Partition function of an Ising ferromagnet on a small-world ring

Spins σ = ±1 on sites a to l have H = −ΣJσσ′ over 17 bonds.
J = 1: ab, al, bc, cd, ck, ef, fj, gh, hi, jk
J = 2: bj, ij, kl
J = 3: ad, de, ei, fg
Bound ln Z at kT = 4.

Bounds are rounded outwards (lower ones down, upper ones up), and the gaps between them come from the printed numbers.

As a trial state, keep only the tree ad, bc, bj, de, ef, ei, fg, hi, ij, jk, kl. Correlations multiply along it, with t₁ = tanh(1/4) = 0.2449, t₂ = tanh(1/2) = 0.4621 and t₃ = tanh(3/4) = 0.6351, so the other bonds' J⟨σσ⟩ are: ab via deij, t₂²t₃³; al via deijk, t₁t₂²t₃³; cd via bjie, t₁t₂²t₃²; ck via bj, t₁²t₂; fj via ei, t₁t₂t₃; gh via fei, t₁²t₃². Gibbs–Bogoliubov adds (t₁²t₂ + t₁t₂t₃ + t₁²t₃² + t₁t₂²t₃² + t₂²t₃³ + t₁t₂²t₃³)/T to 12 ln 2 + 4 ln cosh(3/4) + 4 ln cosh(1/4) + 3 ln cosh(1/2), so ln Z ≥ 9.888. Retuning the tree's correlations gives 9.907, with ef moving most, to 0.36.

If a random tree contains each bond with probability ρ, then H is the mean of tree models with couplings J/ρ, and convexity bounds ln Z from above. With the two trees
ad, al, bj, cd, de, ef, ei, fg, gh, jk, kl
ab, ad, bc, ck, de, ei, fg, fj, hi, ij, kl
equally likely, ln Z ≤ 12 ln 2 + 6 ln cosh(1/2) + 4 ln cosh(3/4) + ln cosh(1) ≤ 10.506. Weighting all spanning trees by Π|J| makes ρ = |J| times the effective resistance: it runs from about 0.48 on ab to about 0.89 on fg. The unrounded values give 10.575.

Any n sites can hold Σρ ≤ n − 1, and within that limit the best ρ evens out |J|/ρ. Taking the densest part each time, and then contracting it, gives ad, de, ei, with Σ|J| = 9 for three tree bonds; then fg, with Σ|J| = 3 for one tree bond; then ab, bj, ij, with Σ|J| = 5 for two tree bonds; then al, bc, cd, ck, jk, kl, with Σ|J| = 7 for three tree bonds; then ef, fj, gh, hi, with Σ|J| = 4 for two tree bonds. So ln Z ≤ 12 ln 2 + 4 ln cosh(3/4) + 2 ln cosh(5/8) + 3 ln cosh(7/12) + 2 ln cosh(1/2) ≤ 10.443, whatever the signs.

Splitting Z by the relative signs of some spins merges them into one, which feels the sum of their fields. Each line bounds one branch's ln Z with its own best ρ, after any constant ΣJσσ′/T among the merged spins.
f = i: field 4e + 3g + h + 3j; 11 ln 2 + ln cosh(1) + 5 ln cosh(3/4) + 3 ln cosh(7/12) + ln cosh(1/2) ≤ 9.954
f = −i: field −2e + 3g − h − j; 11 ln 2 + 3 ln cosh(3/4) + 6 ln cosh(13/24) + ln cosh(1/2) ≤ 9.360
f = i = g: field 4e + 2h + 3j; 3/4 + 10 ln 2 + ln cosh(1) + 4 ln cosh(3/4) + 3 ln cosh(7/12) + ln cosh(1/2) ≤ 9.753
f = i = −g: field 4e + 3j; −3/4 + 10 ln 2 + ln cosh(1) + 4 ln cosh(3/4) + 3 ln cosh(7/12) ≤ 8.133
f = −i = g: field −2e − j; 3/4 + 10 ln 2 + 2 ln cosh(3/4) + 6 ln cosh(13/24) ≤ 9.039
f = −i = −g: field −2e − 2h − j; −3/4 + 10 ln 2 + 2 ln cosh(3/4) + 6 ln cosh(13/24) + ln cosh(1/2) ≤ 7.659
f = i = g = h: field 4e + 3j; 5/4 + 9 ln 2 + ln cosh(1) + 4 ln cosh(3/4) + 3 ln cosh(7/12) ≤ 9.440
f = i = g = −h: field 4e + 3j; 1/4 + 9 ln 2 + ln cosh(1) + 4 ln cosh(3/4) + 3 ln cosh(7/12) ≤ 8.440
f = i = −g = h: field 4e + 3j; −3/4 + 9 ln 2 + ln cosh(1) + 4 ln cosh(3/4) + 3 ln cosh(7/12) ≤ 7.440
f = i = −g = −h: field 4e + 3j; −3/4 + 9 ln 2 + ln cosh(1) + 4 ln cosh(3/4) + 3 ln cosh(7/12) ≤ 7.440
f = −i = g = h: field −2e − j; 3/4 + 9 ln 2 + 2 ln cosh(3/4) + 6 ln cosh(13/24) ≤ 8.346
f = −i = g = −h: field −2e − j; 3/4 + 9 ln 2 + 2 ln cosh(3/4) + 6 ln cosh(13/24) ≤ 8.346
f = −i = −g = h: field −2e − j; −5/4 + 9 ln 2 + 2 ln cosh(3/4) + 6 ln cosh(13/24) ≤ 6.346
f = −i = −g = −h: field −2e − j; −1/4 + 9 ln 2 + 2 ln cosh(3/4) + 6 ln cosh(13/24) ≤ 7.346
The table sums Z over these branches and those of further splits, giving each its own retuned tree for the lower bound. The spins are picked greedily for the upper bound, in an untimed search. Gaps are relative to ln Z − 12 ln 2, which by enumeration is 1.786.
spins merged | ln Z ≥ | ln Z ≤ | gap | time
fi | 9.956 | 10.394 | 25% | 0.09 s
fig | 9.971 | 10.347 | 21% | 0.2 s
figh | 9.971 | 10.347 | 21% | 0.3 s
fighd | 9.993 | 10.347 | 20% | 0.6 s
fighdb | 10.058 | 10.192 | 7.5% | 0.8 s
fighdba | 10.061 | 10.192 | 7.3% | 1 s
fighdbak | 10.103 | 10.104 | 0.056% | 0.3 s

Of three rings of 4 bonds, none is frustrated; of five rings of 5 bonds, none is frustrated. Enumeration gives the levels −28 (×2), −24 (×2), −22 (×10), −20 (×10), … and ln Z = 10.104. Bethe's choice ρ = 1 gives 10.020, which the bounds already show to be too low. At other temperatures, without branching, ln Z is bounded as follows.
T | tree ≥ | exact | reweighted ≤
16 | 8.41 | 8.43 | 8.46
8 | 8.71 | 8.77 | 8.88
2 | 15.09 | 15.20 | 15.58
1 | 28.72 | 28.73 | 28.79